Raising a lower bound with T1 and T2 operators, a few at a time: 4 electrons in 4 orbitals of cyclopropanol with its C2–C4 bond stretched to 2.10 Å

Cyclopropanol (C₃H₆O, SMILES OC1CC1, with its heavy atoms numbered from the left), with its C2–C4 bond stretched from 1.49 to 2.10 Å. Bond lengths in Å: C4–H10 1.07. We keep 4 electrons in 4 atom-centred combinations of RHF/cc-pVDZ orbitals, and freeze the other 28. They are 1 = sp(C4→H10), 2 = s(H10), 3 = p(C2), 4 = p(C4).

Let a_p and b_p remove an up and a down electron from orbital p, and E_pq = a_p†a_q + b_p†b_q. Then H = Σ h_pq E_pq + ½ Σ (pq|rs) (E_pq E_rs − δ_qr E_ps) is defined by these rounded integrals, with h_pq = h_qp and (pq|rs) = (qp|rs) = (rs|pq). Any others are set to zero. That can drop small repulsion integrals, apart from their mean field, which we add to h. With that and the rounding, this H is only a model of the active space. Energies are in millihartree.
h11 = −1839, h22 = −1471, h33 = −1008, h44 = −1574, h12 = −440, h13 = −11, h14 = −2, h23 = −9, h24 = −12, h34 = 106
(11|11) = 817, (11|22) = 507, (11|33) = 275, (11|44) = 571, (22|22) = 801, (22|33) = 216, (22|44) = 365, (33|33) = 585, (33|44) = 288, (44|44) = 542
(12|12) = 15, (13|13) = 3, (14|14) = 61, (24|24) = 6, (34|34) = 7
(11|12) = 5, (11|13) = 7, (11|14) = −2, (11|24) = 2, (11|34) = 17, (22|12) = 25, (22|13) = 4, (22|23) = −6, (22|24) = 9, (22|34) = 4, (33|12) = −2, (33|13) = 6, (33|14) = 20, (33|23) = 2, (33|24) = 5, (33|34) = 18, (44|12) = −9, (44|14) = −5, (44|23) = 3, (44|24) = −2, (44|34) = 9
(13|14) = 5, (14|24) = 4

E₀ is the lowest energy of this finite-basis H for N↑ = 2 up and N↓ = 2 down electrons. Write u_p = a_p†a_p and d_p = b_p†b_p for the occupations. ⟨H⟩ is linear in the moments, the expectation values of normal-ordered products, which make up the reduced density matrices (RDMs). As H is real, we can take the state to be real, so that a product and its adjoint have the same moment. We also average every state over exchanging up and down, so that ⟨d1⟩ = ⟨u1⟩ and so on. Minimizing ⟨H⟩ over all values of the moments that meet a chosen set of necessary conditions is a semidefinite program, and gives a lower bound (the variational 2-RDM method, or bootstrap).

The N-representability conditions that we impose are:
- Sum rules: ⟨(N↑ − 2)X⟩ = ⟨(N↓ − 2)X⟩ = 0, where X is 1, a_p†a_q or b_p†b_q.
- The square O†O has ⟨O†O⟩ ≥ 0 for every real combination O of the operators in a chosen basis, so that their moment matrix ⟨A†B⟩ is positive semidefinite. It has a block for each way of changing N↑ and N↓, up to exchanging them: a†a (with b†b and 1), a†b, aa, ba, a†a†, a†b†, a and a†. Complete blocks give the P (pair), Q (hole pair) and G (particle–hole) conditions.

For a cubic operator O, the three-body terms cancel in the anticommutator {O†, O} = O†O + OO†, which we take as its square. So ⟨{O†, O}⟩ ≥ 0 is one more condition on the same moments (Erdahl). Cubic operators in the basis get blocks of their own, with entries ⟨{A†, B}⟩. The blocks are a†aa (with b†ba) and b†aa, which if complete give the T2 condition, and aaa and baa, which give T1.

This H is small enough to diagonalize, so we do that first. To make a trial state, we take the main kets of the exact lowest state, and optimize and round their amplitudes. This trial state, which we don't normalize, gives an upper bound. In its kets, pq creates the singlet pair a_p†b_q† + a_q†b_p†, and pp creates a_p†b_p†.
ψ = 200|12 34⟩ + 191|11 34⟩ − 187|12 44⟩ − 169|11 44⟩ − 147|22 44⟩ + 140|22 34⟩ − 92|11 33⟩ − 85|12 33⟩ − 55|22 33⟩ + 11|14 23⟩ + 5|11 22⟩ + 5|33 44⟩ + 2|11 23⟩ − 2|14 22⟩ + 2|14 33⟩ + 2|24 33⟩
Its energy is U ≈ −4623.215, and its correlation energy, counted from the determinant of its most occupied natural orbitals, is 40. The orbitals hold 1.11, 0.89, 0.77 and 1.23 electrons. By the gap we mean U minus the lower bound, and by a gain or loss a rise or fall of the lower bound. We also use E₀ to judge our progress and decide when to stop.

We start with every linear and quadratic operator in the basis. The bound is then −4624.598.

At each step we look for single operators or small groups that would rule out the current minimizer, and shortlist them, mainly by cheap estimates that use ψ. We try each candidate by solving again, and keep the one that raises the bound most per operator. Those that we show or work through are picked afterwards: the winner, and a sample that favours large gains and violations. Choices are made before rounding, and ties or very near ties are broken arbitrarily. Gains, losses and computed bounds follow from the rounded gaps, so a very small gain or loss shows as zero. Moments, matrix entries, weights and other diagnostics are each rounded from unrounded values, so they can disagree in the last digits, or show as zero when small. Numbers are computed in floating point unless they are called proved. Proved bounds are rounded outwards, and the windows between them come from the printed numbers, as do percentages. By the minimizer we mean the optimal moments, taken near their analytic centre if they aren't unique.

The dual solution is a certificate: it writes ⟨H⟩ as the bound plus nonnegative terms, such as weighted squares. A term's slack is its value in ψ, so the slacks add up to the gap and show where the bound, or ψ, falls short. In a tight certificate, an operator's square can therefore have a large weight only if the operator nearly annihilates ψ. A certificate's split into squares isn't unique, so squares that we quote in different places can come from different splits. If a square averages to −v at the minimizer, forcing it up to zero should raise the bound by about kv²/2, where k is its stiffness. A new operator often gains more than that, since it allows other squares too. One extra solve gives the stiffness of every square: 1/k = gᵀ(∇²Φ)⁻¹g, where g is the gradient of that average with respect to the independent moments, and Φ = −μ Σ log det is the interior-point solver's barrier, summed over the blocks and scalar inequalities, at the central path's point with μ = gap/200.

Step 1. The gap is 1.383. We try 23 candidates, and show 10.
Terms with most slack, taking at most one from each block: the square of a1†a4 + b1†b4 + 0.98 a3†a2 + 0.98 b3†b2 + … with weight 19 has 0.65.
(a) The minimizer has ⟨a1†b2†b3a4⟩ = −0.010 (−0.005 in ψ; coefficient 0 in ⟨H⟩) and ⟨u3d4⟩ = 0.3232 (0.3216 in ψ). For A = b4†a4a3, B = b4†a2a1, C = b1†a3a1 and D = b1†a4a2,
⟨{A†, A}⟩ = ⟨u4⟩ + ⟨u3u4⟩ − ⟨u3d4⟩ − ⟨u4d4⟩ = 0.0000
⟨{A†, B}⟩ = ⟨a1†a2†a4a3⟩ = −0.00003, ⟨{B†, B}⟩ = ⟨u4⟩ + ⟨u1u2⟩ − ⟨u1d4⟩ − ⟨u2d4⟩ = 0.0000
⟨{A†, C}⟩ = ⟨a1†b4†b1a4⟩ = −0.0116, ⟨{B†, C}⟩ = −⟨a1†b2†b3a4⟩ = 0.0099, ⟨{C†, C}⟩ = ⟨u1⟩ + ⟨u1u3⟩ − ⟨u1d1⟩ − ⟨u1d3⟩ = 0.278
⟨{A†, D}⟩ = −⟨a1†b3†b2a4⟩ = 0.0068, ⟨{B†, D}⟩ = ⟨a1†b1†b4a4⟩ = −0.0057, ⟨{C†, D}⟩ = ⟨a1†a3†a4a2⟩ = −0.227, ⟨{D†, D}⟩ = ⟨u1⟩ − ⟨u1d2⟩ − ⟨u1d4⟩ + ⟨u2u4⟩ = 0.209
So O = A − 0.8B + 0.2C + 0.2D has ⟨{O†, O}⟩ = −0.0019, against 0.00052 in ψ.
Adding b1†a3a1, b1†a4a2, b4†a2a1 and b4†a4a3 would give the enlarged matrix the lowest eigenvalue −0.0012, whose eigenvector's square has stiffness 1300000, which suggests a gain of 0.94. They gain 0.781.
(b) For A = b3a2a1, B = b3a4a3 and C = b2a3a1,
⟨{A†, A}⟩ = 1 − ⟨u1⟩ − ⟨u2⟩ − ⟨u3⟩ + ⟨u1u2⟩ + ⟨u1d3⟩ + ⟨u2d3⟩ = 0.0000
⟨{A†, B}⟩ = ⟨a1†a2†a4a3⟩ = −0.00003, ⟨{B†, B}⟩ = 1 − 2⟨u3⟩ − ⟨u4⟩ + ⟨u3u4⟩ + ⟨u3d3⟩ + ⟨u3d4⟩ = 0.0000
⟨{A†, C}⟩ = ⟨a2†b3†b2a3⟩ = −0.0116, ⟨{B†, C}⟩ = −⟨a1†b2†b3a4⟩ = 0.0099, ⟨{C†, C}⟩ = 1 − ⟨u1⟩ − ⟨u2⟩ − ⟨u3⟩ + ⟨u1u3⟩ + ⟨u1d2⟩ + ⟨u2d3⟩ = 0.28
So O = A − 0.9B + 0.1C has ⟨{O†, O}⟩ = −0.0012, against 0.0011 in ψ.
Adding b3a2a1, b2a3a1 and b3a4a3 would give eigenvalue −0.00076 and stiffness 1900000, so we expect 0.55. They gain 0.474, though none of them helps alone.
Gains from other candidates: a1†a4a3, b1†b4a3, b1†b4a4 and b2†b3a3 → 0.456; a3†a2a1, b1†b4a1 and b3†b2a1 → 0.422; a3†a2a1, b1†b4a1, b3†b2a1 and b4†b1a1 → 0.562; b1†a3a1, b4†a2a1 and b4†a4a3 → 0.502; b2†a4a2, b3†a2a1 and b3†a4a3 → 0.474; b3a2a1, b2a3a1, b2a4a2 and b3a4a3 → 0.685; b4a2a1, b1a3a1, b1a4a2 and b4a4a3 → 0.781; b4a2a1, b1a4a2 and b4a4a3 → 0.502.
We keep b1†a3a1, b1†a4a2, b4†a2a1 and b4†a4a3. The new certificate has b1†a3a1 in the square of b4†a4a3 − 0.57 b4†a2a1 + 0.15 b1†a3a1 + 0.11 b1†a4a2, with weight 596.

Step 2. The gap is 0.602. We try 26 candidates, and show 8.
Terms with most slack: the square of u3 + d3 − 0.63 d2 − 0.63 u2 + … with weight 153 has 0.15; the square of b4†a4a3 − 0.68 b4†a2a1 + 0.16 b1†a3a1 + 0.12 b1†a4a2 with weight 538 has 0.13; the square of b1a1 + 0.78 b4a4 − 0.51 b2a1 − 0.51 b1a2 + … with weight 44 has 0.035.
(a) The minimizer has ⟨u2d4⟩ = 0.2860 (0.2837 in ψ). For A = b4†a2a1, B = b1†a3a1, C = b1†a4a2 and D = b1†a4a1,
⟨{A†, A}⟩ = ⟨u4⟩ + ⟨u1u2⟩ − ⟨u1d4⟩ − ⟨u2d4⟩ = 0.00026
⟨{A†, B}⟩ = −⟨a1†b2†b3a4⟩ = 0.00784, ⟨{B†, B}⟩ = ⟨u1⟩ + ⟨u1u3⟩ − ⟨u1d1⟩ − ⟨u1d3⟩ = 0.276
⟨{A†, C}⟩ = ⟨a1†b1†b4a4⟩ = −0.00568, ⟨{B†, C}⟩ = ⟨a1†a3†a4a2⟩ = −0.2297, ⟨{C†, C}⟩ = ⟨u1⟩ − ⟨u1d2⟩ − ⟨u1d4⟩ + ⟨u2u4⟩ = 0.212
⟨{A†, D}⟩ = −⟨a1†b2†b4a4⟩ = −0.0051, ⟨{B†, D}⟩ = ⟨u1a3†a4⟩ − ⟨d1a3†a4⟩ = 0.003, ⟨{C†, D}⟩ = −⟨d1a1†a2⟩ + ⟨u4a1†a2⟩ = 0.025, ⟨{D†, D}⟩ = ⟨u1⟩ + ⟨u1u4⟩ − ⟨u1d1⟩ − ⟨u1d4⟩ = 0.30
So O = A − 0.09B − 0.07C + 0.02D has ⟨{O†, O}⟩ = −0.00014, against 0.00013 in ψ.
Adding b1†a4a1 would give eigenvalue −0.00026 and stiffness 2300000, so we expect 0.078. It gains 0.124.
(b) For A = b3a4a3 and B = b3a2a1,
⟨{A†, A}⟩ = 1 − 2⟨u3⟩ − ⟨u4⟩ + ⟨u3u4⟩ + ⟨u3d3⟩ + ⟨u3d4⟩ = −0.00002
⟨{A†, B}⟩ = ⟨a1†a2†a4a3⟩ = −0.00038, ⟨{B†, B}⟩ = 1 − ⟨u1⟩ − ⟨u2⟩ − ⟨u3⟩ + ⟨u1u2⟩ + ⟨u1d3⟩ + ⟨u2d3⟩ = 0.0009
So O = A + 0.4B has ⟨{O†, O}⟩ = −0.00018, against 0.000025 in ψ.
Adding b3a2a1 and b3a4a3 would give eigenvalue −0.00016 and stiffness 3400000, so we expect 0.044. They gain 0.035, and separately they gain 0.000 and 0.000.
Gains from other candidates: b2†a3a1 → 0.101; b2†a3a2 → 0.064; b2†a4a2 → 0.119; b3†a2a1 → 0.076; b3†a4a1 → 0.101; b3†a3a2 → 0.088.
We keep b1†a4a1, which takes two electrons from sp(C4→H10) and p(C4) and puts one into sp(C4→H10). The new certificate has b1†a4a1 in the square of b4†a4a3 − 0.53 b4†a2a1 + 0.15 b1†a3a1 + 0.12 b1†a4a2 − 0.022 b1†a4a1, with weight 616, and its cross terms with b1†a4a1 supply 3.4 of the coefficient 20 of ⟨d1a1†a2⟩ in ⟨H⟩.

Step 3. The gap is 0.478. We try 25 candidates, and show 11.
Slack in each block or other part of the certificate, leaving out any that rounds to zero: a†a 0.284, a†b 0.042, ba 0.063, a†b† 0.036, b†aa 0.053.
For A = b4†a4a3, B = b1†a3a1, C = b1†a4a2 and D = b4†a3a1,
⟨{A†, A}⟩ = ⟨u4⟩ + ⟨u3u4⟩ − ⟨u3d4⟩ − ⟨u4d4⟩ = 0.000504
⟨{A†, B}⟩ = ⟨a1†b4†b1a4⟩ = −0.00933, ⟨{B†, B}⟩ = ⟨u1⟩ + ⟨u1u3⟩ − ⟨u1d1⟩ − ⟨u1d3⟩ = 0.2761
⟨{A†, C}⟩ = −⟨a1†b3†b2a4⟩ = 0.00624, ⟨{B†, C}⟩ = ⟨a1†a3†a4a2⟩ = −0.2295, ⟨{C†, C}⟩ = ⟨u1⟩ − ⟨u1d2⟩ − ⟨u1d4⟩ + ⟨u2u4⟩ = 0.2121
⟨{A†, D}⟩ = −⟨u3a1†a4⟩ + ⟨d4a1†a4⟩ = 0.00408, ⟨{B†, D}⟩ = ⟨a1†a4⟩ − ⟨d1a1†a4⟩ − ⟨d3a1†a4⟩ = 0.0060, ⟨{C†, D}⟩ = 0, ⟨{D†, D}⟩ = ⟨u4⟩ + ⟨u1u3⟩ − ⟨u1d4⟩ − ⟨u3d4⟩ = 0.178
So O = A + 0.1B + 0.08C − 0.03D has ⟨{O†, O}⟩ = −0.000038, against 0.00017 in ψ.
Adding b4†a3a1 would give eigenvalue −0.00018 and stiffness 2000000, so we expect 0.032. It gains 0.069.
Other candidates:
add | lowest eigenvector of the enlarged matrix | eigenvalue −v | eigenvector's square in ψ | k | kv²/2 | gain
b1†a2a1 | 0.7 b4†a2a1 + 0.6 b1†a2a1 − 0.4 b4†a4a3 − 0.1 b1†a3a1 + … | −0.00037 | 0.00017 | 160000 | 0.011 | 0.060
b2†a2a1 | b4†a2a1 − 0.2 b2†a2a1 + 0.08 b4†a4a3 − 0.06 b1†a3a1 + … | −0.000032 | 0.000060 | 760000 | <0.001 | 0.002
b2†a4a1 | 0.7 b1†a4a2 + 0.6 b2†a4a1 + 0.4 b4†a2a1 + 0.1 b1†a3a1 + … | −0.00038 | 0.000083 | 600000 | 0.043 | 0.043
b2†a3a2 | 0.7 b1†a3a1 + 0.6 b2†a3a2 − 0.3 b4†a2a1 + 0.2 b4†a4a3 + … | −0.00046 | 0.000051 | 250000 | 0.026 | 0.051
b3†a4a1 | 0.8 b4†a4a3 − 0.6 b4†a2a1 + 0.1 b1†a3a1 + 0.04 b3†a4a1 + … | −0.00023 | 0.00012 | 2100000 | 0.056 | 0.099
b3†a3a2 | 0.8 b4†a4a3 − 0.6 b4†a2a1 + 0.1 b1†a3a1 − 0.03 b3†a3a2 + … | −0.00022 | 0.00011 | 1900000 | 0.046 | 0.089
b3†a4a2 | 0.8 b4†a2a1 − 0.6 b4†a4a3 − 0.1 b1†a3a1 − 0.02 b3†a4a2 + … | −0.000070 | 0.000053 | 4300000 | 0.011 | 0.024
b3†a4a3 | 0.9 b4†a4a3 − 0.4 b3†a4a3 + 0.1 b4†a2a1 + 0.09 b1†a3a1 + … | −0.000066 | 0.000050 | 980000 | 0.002 | 0.006
b4†a4a2 | 0.8 b4†a4a3 − 0.6 b4†a2a1 + 0.1 b1†a3a1 + 0.03 b4†a4a2 + … | −0.00023 | 0.00012 | 1900000 | 0.050 | 0.095
b4a3a2, b3a4a3 | b3a4a3 + 0.019 b4a3a2 | −0.00011 | 0.00017 | 4800000 | 0.029 | 0.026
We keep b3†a4a1, which takes two electrons from sp(C4→H10) and p(C4) and puts one into p(C2).

Step 4. The gap is 0.379. We try 26 candidates, and show 7.
Terms with most slack: the square of u3 + d3 − 0.54 u2 − 0.54 d2 + … with weight 158 has 0.12; the square of a4†b4† + 0.81 a1†b1† + 0.26 a1†b2† + 0.26 a2†b1† + … with weight 81 has 0.034.
The minimizer has ⟨u2d4⟩ = 0.2850 (0.2837 in ψ). For A = b4†a2a1, B = b4†a4a3 and C = b2†a2a1,
⟨{A†, A}⟩ = ⟨u4⟩ + ⟨u1u2⟩ − ⟨u1d4⟩ − ⟨u2d4⟩ = 0.000206
⟨{A†, B}⟩ = ⟨a1†a2†a4a3⟩ = −0.000329, ⟨{B†, B}⟩ = ⟨u4⟩ + ⟨u3u4⟩ − ⟨u3d4⟩ − ⟨u4d4⟩ = 0.00053
⟨{A†, C}⟩ = ⟨a2†a4⟩ − ⟨d1a2†a4⟩ − ⟨d2a2†a4⟩ = 0.00017, ⟨{B†, C}⟩ = 0, ⟨{C†, C}⟩ = ⟨u2⟩ + ⟨u1u2⟩ − ⟨u1d2⟩ − ⟨u2d2⟩ = 0.0007
So O = A + 0.6B − 0.2C has ⟨{O†, O}⟩ = −0.000038, against 0.000036 in ψ.
Adding b2†a2a1 would give eigenvalue −0.000068 and stiffness 380000, so we expect 0.001. It gains 0.004.
Other candidates:
add | eigenvector | −v | in ψ | k | kv²/2 | gain
b3†b2a1, b3†b1a2 | 0.7 b3†b2a1 − 0.7 b3†b1a2 | −0.00013 | 0.00027 | 750000 | 0.006 | 0.007
b1†a4a3 | 0.9 b1†a4a3 − 0.3 b4†a2a1 − 0.3 b4†a4a3 + 0.03 b1†a4a2 + … | −0.000075 | 0.000093 | 300000 | 0.001 | 0.012
b2†a4a1 | 0.7 b1†a4a2 + 0.6 b2†a4a1 + 0.4 b4†a2a1 + 0.1 b1†a4a1 + … | −0.00040 | 0.000077 | 580000 | 0.046 | 0.046
b2†a3a2 | 0.7 b1†a3a1 + 0.6 b2†a3a2 − 0.3 b4†a2a1 + 0.3 b4†a4a3 + … | −0.00058 | 0.000028 | 210000 | 0.035 | 0.095
b3a2a1, b3a4a3 | 0.9 b3a4a3 + 0.3 b3a2a1 | −0.00017 | 0.000027 | 3700000 | 0.053 | 0.045
b2a3a1, b3a4a3 | b3a4a3 − 0.022 b2a3a1 | −0.00018 | 0.000082 | 2200000 | 0.036 | 0.032
We keep b2†a3a2, which takes two electrons from s(H10) and p(C2) and puts one into s(H10). To see why b1†a3a1 and b2†a3a2 go together, note that (b1†a3a1)†|12 34⟩ = −(b2†a3a2)†|12 34⟩ and (b1†a3a1)†|14 23⟩ = (b2†a3a2)†|12 34⟩. In ψ, |12 34⟩ and |14 23⟩ have amplitudes 200 and 11, so they cancel in the adjoint of b1†a3a1 + 0.94 b2†a3a2. Its square averages to 0.0004 in ψ, against 0.28 for b1†a3a1 alone. The new certificate has b2†a3a2 in the square of b1†a3a1 + 0.9 b2†a3a2 + 0.09 b1†a4a2 − 0.04 b4†a2a1 + …, with weight 356.

Step 5. The gap is 0.284. We try 24 candidates, and show 9.
Slack by part: a†a 0.163, a†b 0.019, aa 0.001, ba 0.016, a†b† 0.060, b†aa 0.025.
add | eigenvector | −v | in ψ | k | kv²/2 | gain
b2†a2a1 | 0.7 b1†a3a1 + 0.6 b2†a3a2 + 0.3 b4†a4a3 + 0.3 b2†a2a1 + … | −0.000077 | 0.000088 | 220000 | 0.001 | 0.006
b2†a4a1 | 0.6 b4†a2a1 + 0.5 b1†a4a2 + 0.5 b2†a4a1 − 0.3 b4†a4a3 + … | −0.00039 | 0.000044 | 560000 | 0.043 | 0.042
b2†a4a1, b3†a2a1 | 0.6 b3†a2a1 + 0.5 b1†a4a2 + 0.5 b2†a4a1 + 0.4 b4†a2a1 + … | −0.00062 | 0.000034 | 310000 | 0.060 | 0.068
b2†a4a1, b3†a2a1, b3†a4a3 | 0.5 b1†a4a2 + 0.5 b3†a2a1 + 0.5 b2†a4a1 + 0.4 b4†a2a1 + … | −0.00070 | 0.000036 | 180000 | 0.044 | 0.086
b3†a3a1 | 0.8 b4†a4a3 + 0.5 b1†a3a1 + 0.4 b2†a3a2 + 0.013 b3†a3a1 + … | −0.000043 | 0.000058 | 3900000 | 0.004 | 0.010
b3†a3a2 | 0.8 b4†a4a3 + 0.4 b1†a3a1 + 0.3 b2†a3a2 − 0.03 b3†a3a2 + … | −0.000085 | 0.000074 | 1800000 | 0.007 | 0.018
b3†a4a2 | 0.8 b4†a4a3 + 0.5 b1†a3a1 + 0.3 b2†a3a2 − 0.021 b3†a4a2 + … | −0.000047 | 0.000056 | 4000000 | 0.004 | 0.012
b4†a4a2 | 0.8 b4†a4a3 + 0.5 b1†a3a1 + 0.4 b2†a3a2 + 0.03 b4†a4a2 + … | −0.000088 | 0.000079 | 1600000 | 0.006 | 0.017
b2a2a1, b2a4a3 | 0.9 b2a2a1 + 0.4 b2a4a3 | −0.000025 | 0.000013 | 11000000 | 0.003 | 0.003
We keep b2†a4a1, which takes two electrons from sp(C4→H10) and p(C4) and puts one into s(H10). Note that b1†a4a2|22 34⟩ = −b2†a4a1|11 34⟩. These kets have amplitudes 140 and 191 in ψ, so they cancel in b1†a4a2 + 0.73 b2†a4a1. Its square averages to 0.027 in ψ, against 0.21 for b1†a4a2 alone. The new certificate has b2†a4a1 in the square of b1†a4a2 + 0.88 b2†a4a1 + 0.4 b4†a2a1 − 0.32 b4†a4a3 + …, with weight 112.

Step 6. The gap is 0.242. We try 22 candidates, and show 8.
(a) The minimizer has ⟨a1†b1†b4a3⟩ = −0.0016 (−0.0006 in ψ; coefficient 20 in ⟨H⟩, counting every term with this moment). For A = b3†a2a1, B = b1†a4a2, C = b2†a4a1 and D = b1†a4a1,
⟨{A†, A}⟩ = ⟨u3⟩ + ⟨u1u2⟩ − ⟨u1d3⟩ − ⟨u2d3⟩ = 0.00006
⟨{A†, B}⟩ = ⟨a1†b1†b4a3⟩ = −0.00156, ⟨{B†, B}⟩ = ⟨u1⟩ − ⟨u1d2⟩ − ⟨u1d4⟩ + ⟨u2u4⟩ = 0.2116
⟨{A†, C}⟩ = −⟨a2†b2†b4a3⟩ = −0.00028, ⟨{B†, C}⟩ = −⟨a1†b1†b2a2⟩ = −0.20333, ⟨{C†, C}⟩ = ⟨u2⟩ + ⟨u1u4⟩ − ⟨u1d2⟩ − ⟨u2d4⟩ = 0.2126
⟨{A†, D}⟩ = −⟨a1†b2†b4a3⟩ = 0.0052, ⟨{B†, D}⟩ = −⟨d1a1†a2⟩ + ⟨u4a1†a2⟩ = 0.0232, ⟨{C†, D}⟩ = ⟨a1†a2⟩ − ⟨d1a1†a2⟩ − ⟨d4a1†a2⟩ = −0.0905, ⟨{D†, D}⟩ = ⟨u1⟩ + ⟨u1u4⟩ − ⟨u1d1⟩ − ⟨u1d4⟩ = 0.297
So O = A + 0.3B + 0.3C + 0.05D has ⟨{O†, O}⟩ = −0.00022, against 0.00016 in ψ.
Adding b3†a2a1 would give eigenvalue −0.00043 and stiffness 130000, so we expect 0.012. It gains 0.026.
(b) For A = b3a4a3 and B = b3a2a1,
⟨{A†, A}⟩ = 1 − 2⟨u3⟩ − ⟨u4⟩ + ⟨u3u4⟩ + ⟨u3d3⟩ + ⟨u3d4⟩ = 0.000065
⟨{A†, B}⟩ = ⟨a1†a2†a4a3⟩ = −0.00030, ⟨{B†, B}⟩ = 1 − ⟨u1⟩ − ⟨u2⟩ − ⟨u3⟩ + ⟨u1u2⟩ + ⟨u1d3⟩ + ⟨u2d3⟩ = 0.00068
So O = A + 0.4B has ⟨{O†, O}⟩ = −0.000066, against 0.000025 in ψ.
Adding b3a2a1 and b3a4a3 would give eigenvalue −0.000057 and stiffness 4000000, so we expect 0.006. They gain 0.005, though neither helps alone.
Gains from other candidates: b1†a3a2 → 0.017; b1†a3a2 and b2†a3a1 → 0.038; b1†a4a3 → 0.006; b2†a3a1 → 0.011; b2†a4a2 → 0.005; b4†a3a1 and b4†a4a1 → 0.020.
We keep b3†a2a1, which takes two electrons from sp(C4→H10) and s(H10) and puts one into p(C2). The new certificate has b3†a2a1 in the square of b4†a4a3 + 0.41 b3†a2a1 + 0.32 b1†a3a1 + 0.2 b2†a3a2 + …, with weight 751.

Step 7. The gap is 0.216. We try 22 candidates.
Terms with most slack: the square of u3 + d3 + 0.61 u2 − 1.78 + … with weight 222 has 0.07; the square of b4†a4a3 + 0.4 b3†a2a1 + 0.33 b1†a3a1 − 0.25 b4†a2a1 + … with weight 521 has 0.022.
As a check, we then solve for each operator not yet in block b†aa, with these gains: b1†a2a1 → 0.014; b1†a3a2 → 0.023; b1†a4a3 → 0.008; b2†a2a1 → 0.002; b2†a3a1 → 0.025; b2†a4a2 → 0.013; b2†a4a3 → 0.006; b3†a3a1 → 0.010; b3†a3a2 → 0.021; b3†a4a2 → 0.009; b3†a4a3 → 0.018; b4†a3a1 → 0.012; b4†a4a1 → 0.009; b4†a3a2 → 0.006; b4†a4a2 → 0.024.
The best of these is also the best of our candidates. We keep b2†a3a1, which takes two electrons from sp(C4→H10) and p(C2) and puts one into s(H10). The new certificate has b2†a3a1 in the square of b1†a4a2 + 0.94 b2†a4a1 − 0.88 b2†a3a2 − 0.17 b4†a4a3 − 0.09 b2†a3a1 + …, with weight 126, and its cross terms with b2†a3a1 supply 4.0 of the coefficient 16 of ⟨a1†b4†b2a4⟩ in ⟨H⟩.

Step 8. The gap is 0.191. We try 23 candidates, and show 9.
Slack by part: a†a 0.117, a†b 0.009, ba 0.009, a†b† 0.020, b†aa 0.036.
add | eigenvector | −v | in ψ | k | kv²/2 | gain
b2†a4a3 | 0.7 b2†a4a3 + 0.6 b4†a4a3 + 0.4 b3†a2a1 + 0.2 b1†a3a1 + … | −0.00012 | 0.000028 | 390000 | 0.003 | 0.014
b3†a3a1 | 0.9 b3†a2a1 − 0.4 b4†a2a1 − 0.3 b1†a4a2 − 0.019 b3†a3a1 + … | −0.000084 | 0.000025 | 4300000 | 0.015 | 0.020
b3†a3a1, b4†a3a1 | 0.6 b4†a4a3 + 0.4 b3†a2a1 − 0.4 b3†a4a1 − 0.4 b4†a3a1 + … | −0.00046 | 0.00017 | 120000 | 0.013 | 0.038
b3†a3a2 | 0.7 b3†a2a1 − 0.4 b4†a4a3 − 0.4 b1†a4a2 + 0.04 b3†a3a2 + … | −0.000094 | 0.000025 | 5000000 | 0.022 | 0.029
b3†a3a2, b4†a3a1, b4†a4a1 | 0.6 b4†a3a1 − 0.4 b3†a2a1 + 0.4 b3†a4a1 − 0.4 b4†a4a3 + … | −0.00066 | 0.000003 | 110000 | 0.024 | 0.083
b4†a3a1 | 0.7 b3†a2a1 − 0.4 b4†a2a1 − 0.4 b1†a4a2 + 0.03 b4†a3a1 + … | −0.000070 | 0.000022 | 4400000 | 0.011 | 0.017
b4†a3a1, b4†a4a1 | 0.6 b4†a4a3 − 0.4 b3†a4a1 − 0.4 b4†a3a1 + 0.4 b3†a2a1 + … | −0.00049 | 0.00015 | 110000 | 0.013 | 0.039
b4†a4a2 | 0.7 b3†a2a1 − 0.4 b1†a4a2 − 0.4 b4†a4a3 − 0.04 b4†a4a2 + … | −0.00010 | 0.000028 | 5300000 | 0.027 | 0.030
b2a2a1, b2a4a3 | 0.9 b2a2a1 + 0.4 b2a4a3 | −0.000018 | 0.000012 | 13000000 | 0.002 | 0.002
We keep b4†a4a2, which takes two electrons from s(H10) and p(C4) and puts one into p(C4).

Step 9. The gap is 0.161. We try 22 candidates, and show 7.
add | eigenvector | −v | in ψ | k | kv²/2 | gain
b1†a3a2 | 0.5 b2†a3a1 + 0.5 b1†a3a1 + 0.5 b1†a3a2 + 0.3 b2†a3a2 + … | −0.00021 | 0.000020 | 480000 | 0.011 | 0.020
b2†a2a1 | 0.6 b4†a2a1 − 0.6 b3†a2a1 − 0.4 b2†a2a1 − 0.2 b1†a3a1 + … | −0.000089 | 0.000055 | 340000 | 0.001 | 0.006
b2†a4a2 | 0.6 b2†a4a2 − 0.5 b1†a4a2 − 0.4 b2†a4a1 + 0.4 b1†a4a1 + … | −0.00021 | 0.000009 | 610000 | 0.013 | 0.019
b3†a4a2, b4†a3a1, b4†a3a2 | 0.5 b3†a4a2 + 0.4 b3†a2a1 − 0.4 b4†a3a1 − 0.3 b4†a4a2 + … | −0.00045 | 0.000007 | 96000 | 0.010 | 0.060
b3†a4a3 | 0.7 b3†a4a3 − 0.5 b1†a4a2 − 0.5 b2†a4a1 + 0.2 b2†a3a2 + … | −0.00029 | 0.000013 | 59000 | 0.002 | 0.010
b4†a3a1 | 0.8 b4†a2a1 − 0.3 b1†a4a2 − 0.3 b4†a4a3 − 0.09 b4†a3a1 + … | −0.000052 | 0.000027 | 2900000 | 0.004 | 0.013
b4†a3a2 | 0.8 b4†a2a1 − 0.4 b4†a4a3 − 0.3 b1†a3a1 + 0.05 b4†a3a2 + … | −0.000066 | 0.000037 | 1700000 | 0.004 | 0.011
We keep b1†a3a2, which takes two electrons from s(H10) and p(C2) and puts one into sp(C4→H10). Note that (b2†a3a1)†|22 34⟩ = −(b1†a3a2)†|11 34⟩. These kets have amplitudes 140 and 191 in ψ, so they cancel in the adjoint of b2†a3a1 + 0.73 b1†a3a2. Its square averages to 0.027 in ψ, against 0.21 for b2†a3a1 alone. The new certificate has b1†a3a2 in the square of b2†a3a1 + 0.83 b1†a3a2 − 0.82 b1†a4a2 + 0.78 b4†a2a1 + …, with weight 194.

Step 10. The gap is 0.141. We try 21 candidates, and show 9.
Terms with most slack: the square of u3 + d3 + 0.89 u2 − 2.36 + … with weight 234 has 0.065.
add | eigenvector | −v | in ψ | k | kv²/2 | gain
b1†a2a1 | 0.6 b4†a2a1 + 0.6 b1†a2a1 − 0.4 b3†a2a1 − 0.3 b1†a4a2 + … | −0.00012 | 0.000065 | 220000 | 0.002 | 0.007
b1†a2a1, b3†a4a2, b4†a3a2 | 0.8 b1†a2a1 + 0.3 b4†a2a1 + 0.3 b3†a4a2 + 0.2 b4†a3a2 + … | −0.00025 | 0.000013 | 210000 | 0.007 | 0.026
b1†a4a3 | 0.6 b4†a4a3 − 0.5 b1†a4a3 − 0.3 b2†a3a1 − 0.3 b1†a3a2 + … | −0.000082 | 0.000021 | 370000 | 0.001 | 0.004
b2†a2a1 | 0.7 b4†a2a1 − 0.4 b3†a2a1 − 0.4 b2†a2a1 + 0.2 b1†a4a2 + … | −0.000056 | 0.000025 | 490000 | 0.001 | 0.005
b2†a4a3 | 0.7 b2†a4a3 + 0.6 b4†a4a3 + 0.3 b1†a3a1 + 0.2 b1†a4a2 + … | −0.00015 | 0.000014 | 270000 | 0.003 | 0.006
b3†a3a1 | 0.6 b4†a2a1 − 0.5 b4†a4a3 − 0.4 b2†a3a1 + 0.023 b3†a3a1 + … | −0.000020 | 0.0000083 | 10000000 | 0.002 | 0.006
b3†a4a2, b4†a4a1, b4†a3a2 | 0.7 b3†a4a2 + 0.4 b4†a3a2 − 0.4 b4†a4a3 − 0.3 b4†a4a2 + … | −0.00027 | 0.000017 | 170000 | 0.006 | 0.047
b3†a4a3 | 0.7 b3†a4a3 − 0.5 b1†a4a2 − 0.4 b2†a4a1 + 0.2 b2†a3a2 + … | −0.00015 | 0.000008 | 57000 | 0.001 | 0.008
b2a2a1, b2a4a3 | 0.9 b2a2a1 + 0.4 b2a4a3 | −0.000032 | 0.000013 | 7800000 | 0.004 | 0.004
We keep b3†a4a2, b4†a4a1 and b4†a3a2. Note that b3†a4a2|12 44⟩ = −b4†a4a1|11 34⟩. These kets have amplitudes −187 and 191 in ψ, so they cancel in b3†a4a2 − 0.98 b4†a4a1. Its square averages to 0.039 in ψ, against 0.18 for b3†a4a2 alone. The new certificate has b4†a4a1 in the square of b3†a4a2 + 0.66 b4†a3a2 − 0.41 b4†a4a2 − 0.28 b4†a4a1 − 0.05 b4†a2a1 + …, with weight 206, and its cross terms with b4†a4a1 supply 5.3 of the coefficient 8 of ⟨u1a2†a4⟩ in ⟨H⟩.

With 15 operators added, the bound is −4623.309 and the gap is 0.094. We stop here, because little is left to gain in this way.

To judge what completing one block would gain, we can add up kv²/2 over the negative eigenvectors that it would have at the last minimizer:
block | lowest eigenvalue | Σ kv²/2 | gain
a†aa | −0.00031 | 0.11 | 0.066
b†aa | −0.00026 | 0.027 | 0.035
aaa | 0 | 0 | 0.000
baa | −0.00026 | 0.027 | 0.035
Completing every cubic block would leave a gap of 0.028.

To see which of the first 9 choices still matter, we take each out of the final basis in turn:
operators | gain when added | loss if removed now
b1†a3a1, b1†a4a2, b4†a2a1, b4†a4a3 | 0.781 | 0.852
b1†a4a1 | 0.124 | 0.022
b3†a4a1 | 0.099 | 0.004
b2†a3a2 | 0.095 | 0.004
b2†a4a1 | 0.042 | 0.051
b3†a2a1 | 0.026 | 0.006
b2†a3a1 | 0.025 | 0.015
b4†a4a2 | 0.030 | 0.049
b1†a3a2 | 0.020 | 0.012

The sum-of-squares certificate for the conditions that we chose, rounded to rational numbers and verified in exact arithmetic, proves E₀ ≥ −4623.309. These are some of its main squares:
weight | operator | slack
197 | u2 + 0.71 a1†a2 − 0.57 a2†a1 − 1.04 + … | 0.022
798 | b4†a2a1 − 0.12 b2†a3a1 − 0.1 b1†a3a2 + 0.08 b3†a2a1 + … | 0.003
214 | b2†a3a1 + 0.85 b1†a3a2 − 0.38 b2†a4a1 − 0.38 b1†a4a2 + … | 0.002
207 | b3†a4a2 + 0.67 b4†a3a2 − 0.41 b4†a4a2 − 0.28 b4†a4a1 + … | 0.005
187 | b3†a2a1 + 0.83 b1†a3a1 + 0.69 b1†a4a2 + 0.65 b2†a3a2 + … | 0.003
29 | b1†a3a1 + 0.99 b2†a3a2 − 0.43 b2†a4a1 − 0.41 b1†a4a2 + … | 0.0001
Note that (b1†a4a2)†|11 34⟩ = (b1†a3a1)†|12 44⟩. These kets have amplitudes 191 and −187 in ψ, so they cancel in the adjoint of b1†a4a2 + b1†a3a1. Its square averages to 0.035 in ψ, against 0.21 for b1†a4a2 alone.

With the trial state, we have proved −4623.309 ≤ E₀ ≤ −4623.214, a window of 0.095, or 0.24% of ψ's correlation energy. Our earlier diagonalization gave E₀ ≈ −4623.237, so the lower bound is off by 0.072 and the upper by 0.023.